Effective mass along ∇x from the ground state's density, in a body-centred cubic lattice with space group Im3̄m

In the infinite continuum, H = −∇² + (∇²√ρ)/√ρ has ground state √ρ, where

ρ = 1 − 0.15 C₁
C₁ = cos 3x cos y + cos 3x cos z + cyclic

For small k along ∇x the lowest band is φ|k|². Bound φ = m/m*, which is also a mean-field condensate's superfluid fraction at this density. “+ cyclic” adds the two images, under x → y → z → x, of all the terms before it in its sum.

Bounds are rounded outwards (lower ones down, upper ones up). Percentages come from the printed numbers.

For periodic u, the state √ρ exp(iκ(x + u)) has energy κ²J, where J = ⟨ρ|∇(x + u)|²⟩ is a mean over the cell. The best u is exact to order κ², so φ = min J. Subdivision and a term-by-term estimate prove 0.1 ≤ ρ ≤ 1.51, so φ ≥ 0.1. By Cauchy–Schwarz, any conserved current also gives a lower bound. A uniform one gives φ ≥ 1/⟨1/ρ⟩ ≥ 0.95, and straight streamlines (Leggett) the mean of each line's harmonic mean, φ ≥ 0.97. At fixed x, ρ averages to 1, so no u(x) improves on φ ≤ 1.

Any u has a residual r = ∇·ρ∇(x + u), and correcting it would lower J by exactly ⟨r (−∇·ρ∇)⁻¹ r⟩. Replacing ρ there by its extremes puts the minimum between J − R/0.1 and J − R/1.51, where R = ⟨r (−∇²)⁻¹ r⟩. These 22 waves are needed, with −∇²f = tf:

wave | t | mean square
f₁ = sin 3x cos y + sin 3x cos z | 10 | 1/2
f₂ = sin x cos 3y + sin x cos 3z | 10 | 1/2
f₃ = sin x cos y + sin x cos z | 2 | 1/2
f₄ = sin 2x | 4 | 1/2
f₅ = sin 2x cos 2y + sin 2x cos 2z | 8 | 1/2
f₆ = sin 3x cos 2y cos z + sin 3x cos y cos 2z | 14 | 1/4
f₇ = sin 2x cos 3y cos z + sin 2x cos y cos 3z | 14 | 1/4
f₈ = sin x cos 3y cos 2z + sin x cos 2y cos 3z | 14 | 1/4
f₉ = sin 3x cos 3y + sin 3x cos 3z | 18 | 1/2
f₁₀ = sin 4x cos 2y + sin 4x cos 2z | 20 | 1/2
f₁₁ = sin 2x cos 4y + sin 2x cos 4z | 20 | 1/2
f₁₂ = sin 3x cos 3y cos 2z + sin 3x cos 2y cos 3z | 22 | 1/4
f₁₃ = sin 2x cos 3y cos 3z | 22 | 1/8
f₁₄ = sin 4x cos 3y cos z + sin 4x cos y cos 3z | 26 | 1/4
f₁₅ = sin 3x cos 4y cos z + sin 3x cos y cos 4z | 26 | 1/4
f₁₆ = sin x cos 4y cos 3z + sin x cos 3y cos 4z | 26 | 1/4
f₁₇ = sin 4x cos 4y + sin 4x cos 4z | 32 | 1/2
f₁₈ = sin 6x | 36 | 1/2
f₁₉ = sin 6x cos y cos z | 38 | 1/8
f₂₀ = sin x cos 6y cos z + sin x cos y cos 6z | 38 | 1/4
f₂₁ = sin 6x cos 2y + sin 6x cos 2z | 40 | 1/2
f₂₂ = sin 2x cos 6y + sin 2x cos 6z | 40 | 1/2

∇x·∇C₁ = −3 f₁ − f₂. So u = 0 has r = 0.45 f₁ + 0.15 f₂ and R = 0.45²×(1/2)/10 + 0.15²×(1/2)/10 ≈ 0.01125, giving 0.887 ≤ φ ≤ 0.993, which gains nothing from below. Next vary u in f₁ and f₂.

−∇·(C₁∇f₁) = f₅ + (7/2) f₆ + (7/2) f₇ + (9/2) f₉ + (5/2) f₁₀ + (5/2) f₁₁ + (11/2) f₁₂ + (13/2) f₁₄ + (13/2) f₁₅ + 4 f₁₇ + 9 f₁₈ + 19 f₁₉ + 5 f₂₁
−∇·(C₁∇f₂) = (1/2) f₃ + f₄ − f₅ − (7/2) f₇ + (7/2) f₈ + (5/2) f₁₀ − (5/2) f₁₁ + 11 f₁₃ + (13/2) f₁₄ + (13/2) f₁₆ + 4 f₁₇ + (19/2) f₂₀ + 5 f₂₂

With coefficients c₁ and c₂, J = 1 − 0.45 c₁ − 0.15 c₂ + 5 c₁² + 5 c₂². Near its minimum, u = 0.045 f₁ + 0.015 f₂ has J ≈ 0.98875 and
r = 0.001125 f₃ + 0.00225 f₄ + 0.0045 f₅ + 0.023625 f₆ + 0.01575 f₇ + 0.007875 f₈ + 0.030375 f₉ + 0.0225 f₁₀ + 0.01125 f₁₁ + 0.037125 f₁₂ + 0.02475 f₁₃ + 0.0585 f₁₄ + 0.043875 f₁₅ + 0.014625 f₁₆ + 0.036 f₁₇ + 0.06075 f₁₈ + 0.12825 f₁₉ + 0.021375 f₂₀ + 0.03375 f₂₁ + 0.01125 f₂₂.
Then R ≈ 0.000276 (its largest parts being 20% from f₁₉, 19% from f₁₈ and 12% from f₁₄), so 0.9859 ≤ φ ≤ 0.9886. The best u has the symmetry of ∇x·∇ρ, and all such waves up to a cutoff give:

symmetrized waves in u | J ≤ | φ ≥ | φ ≤ | width/(1 − φ) | time
7 with t ≤ 10 | 0.9888 | 0.9859 | 0.9886 | 23% | 2 ms
17 with t ≤ 20 | 0.9887 | 0.9863 | 0.9886 | 20% | 1 ms
42 with t ≤ 38 | 0.98846 | 0.98804 | 0.98843 | 3.4% | 2 ms
94 with t ≤ 70 | 0.988407 | 0.988347 | 0.988403 | 0.48% | 4 ms
209 with t ≤ 122 | 0.9883974 | 0.9883905 | 0.9883969 | 0.055% | 6 ms
462 with t ≤ 214 | 0.98839605 | 0.98839526 | 0.98839600 | 0.0064% | 18 ms

So 1.01174023 ≤ m*/m ≤ 1.01174100. Second order in ρ − 1 gives 1 − 0.01125, which is provably too high, by about 3.1% of 1 − φ.

Changing the modulation gives:

ρ | second order | certified φ
1 − 0.075 C₁ | 0.9972 | [0.9971, 0.9972]